Conditions for an energy difference from 2-RDM bounds: 7 electrons in 6 orbitals of HS···H···AlH₂ with H1 1.33 Å from S and 2.84 Å from Al

The reacting complex HS···H···AlH₂, with H1 1.33 Å from S and 2.84 Å from Al, in a straight line. We keep 7 electrons in 6 delocalized ROHF/6-31G* orbitals of the doublet, named by their main parts, and freeze the other 26. Filled in the mean field: 1 = σ(S–H3) + σ(H1–S), 2 = σ(S–H3) − σ(H1–S), 3 = p(S). Half filled: 4 = sp(Al). Empty: 5 = σ*(S–H3) + σ*(H1–S), 6 = σ*(S–H3) − σ*(H1–S).

H = Σ h_pq E_pq + ½ Σ (pq|rs)(E_pq E_rs − δ_qr E_ps), where E_pq = a_p†a_q + b_p†b_q, and a and b annihilate up and down electrons. Our bounds are for this finite model, defined by these rounded integrals, with h_pq = h_qp, (pq|rs) = (qp|rs) = (rs|pq) and all others zero. Repulsion integrals under 10 were replaced by their mean field. All energies are in millihartree.
h11 = −3164, h22 = −2829, h33 = −2513, h44 = −1360, h55 = −2158, h66 = −2171, h12 = 32, h14 = 94, h15 = −53, h16 = −208, h24 = −82, h25 = −88, h26 = −27, h45 = −124, h46 = 202, h56 = 31
(11|11) = 548, (11|22) = 482, (11|33) = 401, (11|44) = 187, (11|55) = 433, (11|66) = 479, (22|22) = 473, (22|33) = 382, (22|44) = 182, (22|55) = 436, (22|66) = 441, (33|33) = 461, (33|44) = 157, (33|55) = 376, (33|66) = 374, (44|44) = 365, (44|55) = 170, (44|66) = 199, (55|55) = 442, (55|66) = 410, (66|66) = 463
(12|12) = 136, (13|13) = 35, (15|15) = 50, (16|16) = 89, (23|23) = 17, (25|25) = 91, (26|26) = 67, (35|35) = 15, (36|36) = 24, (46|46) = 11, (56|56) = 86
(11|14) = −26, (11|15) = 10, (11|16) = 43, (11|24) = 19, (11|25) = −24, (11|45) = 19, (11|46) = −39, (22|14) = −19, (22|24) = 20, (22|45) = 21, (22|46) = −34, (33|14) = −21, (33|15) = 13, (33|16) = 73, (33|24) = 21, (33|25) = 58, (33|45) = 22, (33|46) = −34, (44|12) = −32, (44|14) = 11, (44|15) = 16, (44|16) = −14, (44|24) = −16, (44|25) = −14, (44|26) = 27, (44|45) = −13, (44|46) = 24, (44|56) = −31, (55|12) = 29, (55|14) = −15, (55|15) = −12, (55|24) = 19, (55|26) = −15, (55|45) = 22, (55|46) = −32, (55|56) = 26, (66|12) = −30, (66|14) = −19, (66|15) = 22, (66|16) = 13, (66|24) = 13, (66|25) = −28, (66|26) = 29, (66|45) = 18, (66|46) = −35, (66|56) = −20
(12|15) = −47, (12|26) = −59, (12|56) = 94, (13|36) = 25, (14|16) = −13, (15|25) = 17, (15|26) = 51, (15|56) = −50, (16|25) = 62, (16|26) = −17, (16|56) = 13, (23|35) = 12, (25|56) = −12, (26|56) = −60

Let Δ be the energy of the lowest triplet with 6 electrons less that of the lowest doublet with 7, which is an ionization energy within these orbitals. The difference of two lower bounds only estimates Δ. A rigorous window takes each lower bound against the other state's upper bound, so its width is the sum of the two gaps. Which conditions narrow it? The variational 2-RDM (two-electron reduced density matrix) lower bound, or bootstrap, is a semidefinite program. Its unknowns are the one- and two-body moments (expectation values), and it minimizes ⟨H⟩ under conditions that the true state meets. The moments that it finds, the minimizer, need not be those of any state. They can be taken real, and averaged over spin rotations and the changes of orbitals' signs that leave H unchanged. For an open shell, averaging over rotations makes the program smaller but the bound weaker. We start with the sum rules ⟨N⟩ = 7, ⟨E_pq N⟩ = 7⟨E_pq⟩ and ⟨S²⟩ = ¾ for the doublet, or ⟨N⟩ = 6, ⟨E_pq N⟩ = 6⟨E_pq⟩ and ⟨S²⟩ = 2 for the triplet, and with ⟨O†O⟩ ≥ 0 for every O that removes two electrons (the P condition), adds two (Q) or moves one (G). At each step we try further conditions, going on to larger ones, up to a limit, if none gains much. We shortlist them by their results, and from that list keep for both states the cheapest that narrows the window at least half as much as the best. Where a cost differs between the states we give the larger.

For orbital 1, say, α1 = a1†a1, β1 = b1†b1, α1′ = 1 − α1, n1 = E11, m1 = 2 − n1, q1 = n1 − 1, S1 is its spin, and s1 and d1 project on single and double occupation. Numbers are computed in floating point unless they are called proved. Proved bounds are rounded outwards. Unproved energies and gains can be off by 1 in their last digit, as we round them so that they add up. Working uses the printed numbers, an expectation value given without working uses the unrounded moments, and a 0 may be a small number rounded.

The upper bounds come from trial states. Their main configurations are given as the number of electrons in each orbital, with their weights rounded down.
With 7 electrons, the lowest doublet eigenvector is at −11180.764, with 222100 98.1%, 112111 0.65%, 202120 0.54%, 022102 0.24%, 202102 0.22%, 022120 0.07%.
With 6 electrons, the lowest triplet eigenvector is at −10818.480, with 221100 94.8%, 221001 1.1%, 211110 0.81%, 221010 0.78%, 121101 0.67%, 111111 0.54%.
They put Δ at 362.284.

Step 1. P, Q and G leave gaps of 1.829 and 6.204. So the difference of the two lower bounds has an error of −4.375, and the window on Δ has width 8.033.

We look at the doublet. We show a few of the moments, rounded, in units of 10⁻⁴. We mostly pick ones that differ a lot from the trial state's, or that a test below depends on.
moment | meaning | trial state | minimizer
d6 | orbital 6 doubly occupied | 55 | 70
n5 | electrons in orbital 5 | 200 | 234
s4 | sp(Al) singly occupied | 9998 | 9979
m1n6 | holes in orbital 1 times electrons in orbital 6 | 175 | 238
n5n6 | electrons in orbital 5 times electrons in orbital 6 | 68 | 135
E52² | a pair from orbital 2 to orbital 5 | −1472 | −1573
E61² | a pair from orbital 1 to orbital 6 | −997 | −1156
Against the trial state, the minimizer changes the terms of H that move no electrons by +2.47. Among the others, it saves most on moving a pair from orbital 1 to orbital 6 (−1.41), then a pair from orbital 2 to orbital 5 (−0.92), then two electrons from orbital 1 to sp(Al) and orbital 6 (−0.52).

To find the numbered tests, we scan thousands of simple inequalities at the minimizer, and pick a few that it breaks, favouring short ones with a large estimated gain.

(1) The spin of orbital 5 can couple to orbital 6 only while that holds one electron, and S5·S6 is −¾ in a singlet and ¼ in a triplet. So S5·S6 ≥ −¾ s6.
⟨¾ s6 + S5·S6⟩ = ¾(35) + (−36) = −9.75, which is impossible. The trial state gives 1.2.

We look at the triplet.
moment | meaning | trial state | minimizer
q3 | excess electrons in p(S) | 0 | 328
s3 | p(S) singly occupied | 10000 | 9670
m2n5 | holes in orbital 2 times electrons in orbital 5 | 336 | 466
S3·S5 | spin correlation of p(S) and orbital 5 | 39 | 103
E52² | a pair from orbital 2 to orbital 5 | −1358 | −1725
Against the trial state, the minimizer changes the terms of H that move no electrons by +6.09. Among the others, it saves most on moving a pair from orbital 2 to orbital 5 (−3.34), then a pair from orbital 1 to orbital 6 (−2.47), then an electron from orbital 1 to orbital 6 (−1.78).

(2) The spin of p(S) can couple to orbital 5 only while that holds one electron. So S3·S5 ≤ ¼ s5.
⟨¼ s5 − S3·S5⟩ = ¼(235) − 103 ≈ −44, which is impossible. The trial state gives 15.9. Mixing in 44/59.9 ≈ 73% of the trial state would repair it, so alone it can close at most that much of the gap.

(3) X = β4 + α5 + α6 − α1′ − α2′ takes integer values, so X(X − 1) ≥ 0.
⟨½X(X − 1)⟩ = ⟨α1′ + α2′ + α1′α2′ − α1′β4 − α1′α5 − α1′α6 − α2′β4 − α2′α5 − α2′α6 + β4α5 + β4α6 + α5α6⟩ = 122 + 180 + 13 − 71 − 41 − 92 − 103 − 134 − 57 + 58 + 44 + 20 = −61, which is impossible. The trial state gives 5.9.

Erdahl's T1 condition is ⟨O†O + OO†⟩ ≥ 0 for any sum O of products of three annihilators. The three-body terms cancel. T2 is like T1, but for products of a creator followed by two annihilators. T2′ extends T2 by letting each of its two squares add its own single annihilators, on any of the same orbitals, to O. Braces limit O to some orbitals. Three sets in braces give the orbitals for each of O's three factors.
A condition's cost is its number of Lagrange multipliers: one for an equation or inequality, and r(r + 1)/2 for each spin block with r rows, which makes 2034 for P, Q and G. Its gain is the rise in the bound when we add it and solve again.
To search for good orbitals for a type of condition, we estimate the gains of many choices for one state, solve with up to three of the most promising, and list the best for that state. Other candidates may just take the orbitals of a numbered test. In all we solve with 17 conditions, and list 10.
condition | cost | doublet's gain | triplet's gain | error | width
(1) alone | 1 | 0.070 | 0.000 | −4.445 | 7.963
(3) alone | 1 | 0.000 | 0.828 | −3.547 | 7.205
(2) alone | 1 | 0.000 | 0.388 | −3.987 | 7.645
(1) for every choice of orbitals | 30 | 0.077 | 0.000 | −4.452 | 7.956
(2) for every choice of orbitals | 30 | 0.005 | 0.670 | −3.710 | 7.358
T2′ on {3}†{2,5}{2,5} | 56 | 0.000 | 0.305 | −4.070 | 7.728
T1 on {4}{1,2}{4,5,6} | 65 | 0.212 | 1.271 | −3.316 | 6.550
T2′ on {4,6} | 81 | 0.014 | 0.116 | −4.273 | 7.903
T2 on {2,5}†{2,3}{3,5} | 126 | 0.000 | 0.562 | −3.813 | 7.471
T1 on {1,2}{3,4}{5,6} | 172 | 0.240 | 2.461 | −2.154 | 5.332
We keep T1 on {4}{1,2}{4,5,6}, and the gaps become 1.617 and 4.933.

Step 2. The triplet has the larger gap.
moment | meaning | trial state | minimizer
q3 | excess electrons in p(S) | 0 | 138
s3 | p(S) singly occupied | 10000 | 9860
S3·S5 | spin correlation of p(S) and orbital 5 | 39 | 100
S3·S6 | spin correlation of p(S) and orbital 6 | 45 | 74
E52² | a pair from orbital 2 to orbital 5 | −1358 | −1609

The negative eigenvalues of the whole T1 matrix, over spin orbitals, add up to −897 in those units, with most weight on products of the orbitals 126 (15%), 235 (11%), 236 (8%) and 135 (7%). Those of T2 add up to −3306, led by 6†16 (5%), 5†26 (4%), 2†23 (4%) and 5†16 (3%).

(4) This tests the spins and occupations of orbitals 2, 3 and 5 with the T1 operators u = a2b3a5, v = a2a3b5 and w = b2a3a5, writing (u,v) for ⟨u†v + vu†⟩.
(u,u) = ⟨α2β3α5 + α2′β3′α5′⟩ = ⟨α2′ − α2′β3 − α2′α5 + β3α5⟩ = 171 − 102 − 123 + 70 = 16
(v,v) = ⟨α2α3β5 + α2′α3′β5′⟩ = ⟨α2′ − α2′α3 − α2′β5 + α3β5⟩ = 171 − 81 − 88 + 70 = 72
(w,w) = ⟨β2α3α5 + β2′α3′α5′⟩ = ⟨β2′ − β2′α3 − β2′α5 + α3α5⟩ = 171 − 102 − 88 + 136 = 117
(u,v) = ⟨−a3†b5†b3a5⟩ = 67
(u,w) = ⟨−a2†b3†b2a3⟩ = 22
(v,w) = ⟨−a2†b5†b2a5⟩ = −35
For O = 4u − 3v − w, (O,O) = 16(16) + 9(72) + 117 − 24(67) − 8(22) + 6(−35) = −973, which is impossible. The trial state gives 883.

(5) The spin of p(S) can couple to orbital 6 only while that holds one electron. So S3·S6 ≤ ¼ s6.
⟨¼ s6 − S3·S6⟩ = ¼(191) − 74 = −26.25, which is impossible. The trial state gives 13.9. So alone it can close at most 26.25/40.15 ≈ 65% of the gap.

We can ask that a few orbitals have a positive reduced density matrix, with only the electron numbers and spins that the other orbitals can complete. Its higher moments are new unknowns, shared with any other condition on those orbitals.
We solve with 14 conditions, and list 9.
condition | cost | doublet's gain | triplet's gain | error | width
(5) alone | 1 | 0.000 | 0.247 | −3.069 | 6.303
(5) for every choice of orbitals | 30 | 0.019 | 0.689 | −2.646 | 5.842
T1 on {2,3,5} | 37 | 0.000 | 0.379 | −2.937 | 6.171
T2′ on {3,5} | 81 | 0.001 | 0.050 | −3.267 | 6.499
density matrix of {3,5,6} | 104 | 0.106 | 1.051 | −2.371 | 5.393
density matrix of {2,3,5} | 104 | 0.023 | 0.885 | −2.454 | 5.642
T2 on {5,6}†{1,2}{5,6} | 172 | 0.623 | 0.065 | −3.874 | 5.862
T2 on {1,4,5,6}†{3}{5,6} | 172 | 0.005 | 0.874 | −2.447 | 5.671
T1 on {3}{1,2,6}{1,4,5,6} | 255 | 0.121 | 2.415 | −1.022 | 4.014
We keep T1 on {3}{1,2,6}{1,4,5,6}, and the gaps become 1.496 and 2.518.

Step 3. The triplet has the larger gap.
moment | meaning | trial state | minimizer
q3 | excess electrons in p(S) | 0 | 37
s3 | p(S) singly occupied | 10000 | 9963
E61² | a pair from orbital 1 to orbital 6 | −873 | −1028
E63² | a pair from p(S) to orbital 6 | 0 | −32
E42q3 | an electron from orbital 2 to sp(Al), times excess electrons in p(S) | 0 | −38

(6) This tests the amplitude for moving an electron from orbital 2 to sp(Al) with the T1 operators u = a3b3a4, v = a2a3b3 and w = a1a3b3.
(u,u) = ⟨α3β3α4 + α3′β3′α4′⟩ = ⟨1 − α3 − β3 − α4 + α3β3 + α3α4 + β3α4⟩ = −2, which is already impossible
(v,v) = ⟨α2α3β3 + α2′α3′β3′⟩ = ⟨α2′ − α2′α3 − α2′β3 + α3β3⟩ = 14
(w,w) = ⟨α1α3β3 + α1′α3′β3′⟩ = ⟨α1′ − α1′α3 − α1′β3 + α3β3⟩ = 14
(u,v) = ⟨−a4†a2 + a4†a2α3 + a4†a2β3⟩ = −19
(u,w) = ⟨−a4†a1 + a4†a1α3 + a4†a1β3⟩ = 7
(v,w) = ⟨−a2†a1 + a2†a1α3 + a2†a1β3⟩ = −4
For O = 5u + 3v − w, (O,O) = 25(−2) + 9(14) + 14 + 30(−19) − 10(7) − 6(−4) = −526, which is impossible. The trial state gives 0.

(7) An orbital that is empty or doubly occupied acts as a spin ½ (Anderson's pseudospin), which adding a pair flips. W = ¼[(n3 − 1)(n6 − 1) − (E36² + E63²)] is a product of the pseudospins of p(S) and orbital 6. It is ¼ or −¾ if neither is singly occupied, and otherwise 0. So W ≤ ¼(1 − s3).
⟨¼(1 − s3) − W⟩ = ⟨¼ + ¼ q3 − ¼ s3 − ¼ q3n6 + ½ E63²⟩ = 2500 + ¼(37) − ¼(9963) − ¼(63) + ½(−32) = −13.25, which is impossible. The trial state gives 0.

Doublet or quartet limits O to that spin.
We solve with 28 conditions, and list 10. From a long list like this one we also drop some at random, but never the best of all for that state.
condition | cost | doublet's gain | triplet's gain | error | width
T1 on {3}{3}{1,2,4} | 6 | 0.000 | 0.072 | −0.950 | 3.942
density matrix of {3,6} | 15 | 0.000 | 0.023 | −0.999 | 3.991
(7) for every choice of orbitals | 30 | 0.000 | 0.017 | −1.005 | 3.997
T2′ on {3,6} | 81 | 0.000 | 0.012 | −1.010 | 4.002
T2 on {5,6}†{1,2}{5,6} | 172 | 0.502 | 0.069 | −1.455 | 3.443
T1 on {1,2,5,6} | 220 | 0.486 | 0.671 | −0.837 | 2.857
T1 on {1,2,3,4} | 220 | 0.000 | 0.072 | −0.950 | 3.942
T1 on {1,2,4,5,6} | 875 | 0.873 | 1.672 | −0.223 | 1.469
quartet T2 on {1,2,3,4,6}†{1,3,5,6}{2,3,5,6} | 1275 | 0.637 | 0.129 | −1.530 | 3.248
T2′ on {1,2,4,5,6}†{5,6}{1,5,6} | 1395 | 0.612 | 0.617 | −1.017 | 2.785
We keep T1 on {1,2,4,5,6}, and the gaps become 0.623 and 0.846.

Step 4. The triplet has the larger gap.
moment | meaning | trial state | minimizer
m1q3 | holes in orbital 1 times excess electrons in p(S) | 0 | 45
m2q3 | holes in orbital 2 times excess electrons in p(S) | 0 | 65
m2q4 | holes in orbital 2 times excess electrons in sp(Al) | 7 | −60
E61 | an electron from orbital 1 to orbital 6 | 939 | 942
E63² | a pair from p(S) to orbital 6 | 0 | −24

(8) X = α3 + β3 − α1′ − α2′ takes integer values, so X(X − 1) ≥ 0.
⟨½X(X − 1)⟩ = ⟨α1′ + α2′ + α1′α2′ − α1′α3 − α1′β3 − α2′α3 − α2′β3 + α3β3⟩ = 96 + 157 + 6 − 69 − 49 − 104 − 86 + 28 = −21, which is impossible. The trial state gives 1.6.

(9) This tests the amplitude for moving two electrons from orbitals 1 and 5 to orbitals 2 and 6 with the T1 operators u = a2a3b3, v = a1a5b6 and w = a2a6b6.
(u,u) = ⟨α2α3β3 + α2′α3′β3′⟩ = ⟨α2′ − α2′α3 − α2′β3 + α3β3⟩ = 157 − 104 − 86 + 28 = −5, which is already impossible
(v,v) = ⟨α1α5β6 + α1′α5′β6′⟩ = ⟨α1′ − α1′α5 − α1′β6 + α5β6⟩ = 96 − 26 − 45 + 34 = 59
(w,w) = ⟨α2α6β6 + α2′α6′β6′⟩ = ⟨α2′ − α2′α6 − α2′β6 + α6β6⟩ = 157 − 41 − 43 + 51 = 124
(u,v) = 0
(u,w) = ⟨a6†b6†b3a3⟩ = −12
(v,w) = ⟨a2†a6†a5a1⟩ = −75
For O = 3u + v + w, (O,O) = 9(−5) + 59 + 124 + 6(0) + 6(−12) + 2(−75) = −84, which is impossible. The trial state gives 26.1.

We solve with 16 conditions, and list 9.
condition | cost | doublet's gain | triplet's gain | error | width
(9) with any coefficients | 6 | 0.000 | 0.010 | −0.213 | 1.459
(8) for every choice of orbitals | 60 | 0.000 | 0.032 | −0.191 | 1.437
T2′ on {3,6} | 81 | 0.000 | 0.018 | −0.205 | 1.451
T1 on {1,2}{3,6}{3,5,6} | 157 | 0.000 | 0.014 | −0.209 | 1.455
density matrix of {1,2,3,6} | 846 | 0.164 | 0.130 | −0.257 | 1.175
T1 on {1,2,3,5,6} | 875 | 0.202 | 0.104 | −0.321 | 1.163
T1 on {3,6}{1,2,3,5,6}{1,2,4,5,6} | 1312 | 0.037 | 0.205 | −0.055 | 1.227
density matrices of {1,2,3,6} and {2,3,5,6} | 1692 | 0.230 | 0.300 | −0.153 | 0.939
all of T1 | 2695 | 0.272 | 0.217 | −0.278 | 0.980
We keep the density matrix of {1,2,3,6}, and the gaps become 0.459 and 0.716. The window is narrower, but the two errors cancel less well than before.

Step 5. The triplet has the larger gap.
moment | meaning | trial state | minimizer
q3 | excess electrons in p(S) | 0 | 22
s3 | p(S) singly occupied | 10000 | 9978
s4 | sp(Al) singly occupied | 9790 | 9759
E61 | an electron from orbital 1 to orbital 6 | 939 | 941
E52² | a pair from orbital 2 to orbital 5 | −1358 | −1422

We solve with 11 conditions, and list 7.
condition | cost | doublet's gain | triplet's gain | error | width
T1 on {1,2,3}{3,5,6}{1,2,5,6} | 721 | 0.097 | 0.079 | −0.275 | 0.999
density matrix of {1,2,4,6} | 846 | 0.151 | 0.200 | −0.208 | 0.824
T2′ on {1,2,5,6}†{3}{1,2,4,5,6} | 1588 | 0.000 | 0.125 | −0.132 | 1.050
all of T1 | 2695 | 0.219 | 0.167 | −0.309 | 0.789
T2 on {1,2,4,5,6}†{1,2,5,6}{1,2,5,6} | 3705 | 0.244 | 0.013 | −0.488 | 0.918
T2 on {3,4,5,6}†{3,4,5}{2,3,5,6} | 3906 | 0.029 | 0.002 | −0.284 | 1.144
T2 on {1,2,4,5,6}†{2,3}{1,3,4,5,6} | 5595 | 0.042 | 0.164 | −0.135 | 0.969
We keep the density matrix of {1,2,4,6}, and the gaps become 0.308 and 0.516.

For comparison, P, Q and G would leave 0.351 and 0.629 with all of T1 at a cost of 2695, or 0.009 and 0.097 with all of T2′ at a cost of 30201.

For the member of the multiplet with Sz = S, which S₊ annihilates, instead of the average over rotations, P, Q and G alone would cost 5772 and leave an energy gap of 1.069 for the doublet and 0.820 for the triplet.

For the conditions that we kept, the Lagrange multipliers write H as a constant plus terms with nonnegative expectation values (a sum-of-squares certificate, too long to print). Rounding them and the trial states, checking in exact arithmetic and rounding the result outwards proves −11181.073 ≤ E(doublet) ≤ −11180.763 and −10818.997 ≤ E(triplet) ≤ −10818.480.
So 361.766 ≤ Δ ≤ 362.593.